¹⁸⁷Pb in the i13/2–p3/2–f5/2–p1/2 shell model with pairing and quadrupole forces, spin 7/2

¹⁸⁷Pb is modelled as five neutrons outside an inert ¹⁸²Pb core, in the finite basis of the orbits 0i13/2, 2p3/2, 1f5/2 and 2p1/2 at ε = 0, 0.7, 1 and 1.6 MeV. They interact only through pairing of time-reversed states, with G = 0.12 MeV (so that a J = 0 pair in one orbit gains (j + ½)G), and the force −0.006 MeV·(r₁r₂/b²)² P₂(cos θ₁₂) between distinct nucleons, for oscillator orbitals of length b. Bound E, the lowest of the 293 levels with spin I = 7/2 and either parity.

Bounds are rounded outwards (lower ones down, upper ones up). Gaps come from the printed numbers.

Some diagonal elements of the interaction V, in MeV:
i13/2–i13/2, J = 0, 2, 4, 6, 8, 10, 12: −0.92, −0.07, −0.04, 0.002, 0.03, 0.04, −0.004
i13/2–p3/2, J = 5…8: −0.04, 0.02, 0.03, −0.02
i13/2–f5/2, J = 4…9: −0.05, −0.01, 0.02, 0.04, 0.02, −0.03
p3/2–p3/2, J = 0, 2: −0.29, 0.03
p3/2–f5/2, J = 1…4: −0.04, −0.002, 0.04, −0.01
f5/2–f5/2, J = 0, 2, 4: −0.42, −0.01, 0.03
Between J = 0 pairs in i13/2, p3/2, f5/2, p1/2, V ≈ [−0.92, −0.45, −0.55, −0.32; −0.45, −0.29, −0.31, −0.24; −0.55, −0.31, −0.42, −0.28; −0.32, −0.24, −0.28, −0.12].

Average over all determinants of (i13/2)⁵. Pair counts times means of the unrounded V are 10·(−0.003) for i13/2–i13/2. With Σε = 0, this centroid, taken without regard to spin, is −0.03.

H is the sum over 10 pairs of V + (ε₁ + ε₂)/4, whose lowest eigenvalues are at least −1.470 (J = 0⁺), −0.069 (J = 2⁺), −0.037 (J = 4⁺) and −0.005 (J = 12⁺). So E ≥ 10·(−1.470) ≥ −14.70. By Sasaki's bound one pair state holds at most (5 − 1)/2 = 2 pairs, so filling the multiplets gives E ≥ 2·(−1.470) + 8·(−0.069) ≥ −3.50.

Minimizing ⟨H⟩ over two-body density matrices that obey necessary conditions gives a lower bound. Coupled to good angular momentum, the matrix has 67 entries, with ⟨I²⟩ = 63/4 (which fixes the spin only on average). D, Q and G require ⟨O†O⟩ ≥ 0 for O = aa, a†a† and a†a, and T1 and T2 require ⟨O†O + OO†⟩ ≥ 0 for a†a†a† and a†a†a, in blocks labelled by the rank and parity of O. Where a row's optimum clearly violates a block not yet imposed, one is named.
conditions | blocks, largest size | E ≥ | gap | violated eigenvalue | time
D | 15, 6 | −9.40 | 1411% | G(1⁺): −0.59 | 20 ms
DQ | 30, 6 | −9.40 | 1411% | G(1⁺): −0.59 | 30 ms
DG | 35, 9 | −2.45 | 290% | T2(11/2⁺): −0.054 | 50 ms
DQG | 50, 9 | −2.45 | 290% | T2(11/2⁺): −0.054 | 60 ms
+T1 | 80, 16 | −2.45 | 290% | T2(11/2⁺): −0.054 | 0.2 s
+T2 | 115, 50 | −2.35 | 274% | – | 1 s
From above, diagonalization in the better parity sector (1,775 states, 0.2 s) gives −0.65. So −2.35 ≤ E ≤ −0.65 MeV, with the lower bound from the +T2 row, whose own certificate isn't printed. Gaps to that upper bound are shares of 0.62 MeV, the trial state's gain below the centroid.

In the trial state, the DQG certificate's squares make up its gap of 1.80 MeV (G 94%, D 6%). Of its 20 G blocks, these matter most. Listed, from unrounded values, are the lowest eigenvalue at the DQ optimum, the MeV lost if the block is dropped, its squares' value in the trial state, and the main transitions in its leading square.
block | eigenvalue | loss | value | transitions
(5⁺) | −0.42 | 0.056 | 0.64 | 100% i13/2→i13/2
(9⁺) | −0.21 | 0.043 | 0.08 | 100% i13/2→i13/2
(3⁺) | −0.59 | 0.042 | 0.36 | 84% i13/2→i13/2, 9% f5/2→p3/2, 6% p3/2→f5/2
(1⁺) | −0.59 | 0.024 | <0.001 | 33% f5/2→f5/2, 28% f5/2→p3/2, 17% p3/2→f5/2
(5⁻) | −0.37 | 0.0099 | 0.11 | 63% p3/2→i13/2, 23% f5/2→i13/2, 11% i13/2→p3/2
(7⁺) | −0.26 | 0.0069 | 0.23 | 100% i13/2→i13/2
(4⁻) | −0.31 | 0.0060 | 0.05 | 90% f5/2→i13/2, 10% i13/2→f5/2
(6⁻) | −0.37 | 0.0057 | 0.10 | 63% p1/2→i13/2, 28% p3/2→i13/2, 5% i13/2→p3/2

The orbits' occupations (uncertified), and the number of pairs in the fullest J = 0 state:
optimum | i13/2 | p3/2 | f5/2 | p1/2 | pairs
DQ | 3.10 | 0.79 | 0.84 | 0.27 | 6.79
DQG | 4.43 | 0.27 | 0.26 | 0.05 | 2.05
+T1 | 4.43 | 0.27 | 0.26 | 0.05 | 2.05
+T2 | 4.39 | 0.29 | 0.27 | 0.05 | 2.01
diagonalization | 4.77 | 0.11 | 0.10 | 0.02 | 0.61

With ⟨H⟩ ≤ −0.65 added, the last rung proves that the lowest state has, on average, 1.93 to 5.00 nucleons in i13/2, 0.00 to 2.44 in p3/2, 0.00 to 2.25 in f5/2 and 0.00 to 1.18 in p1/2.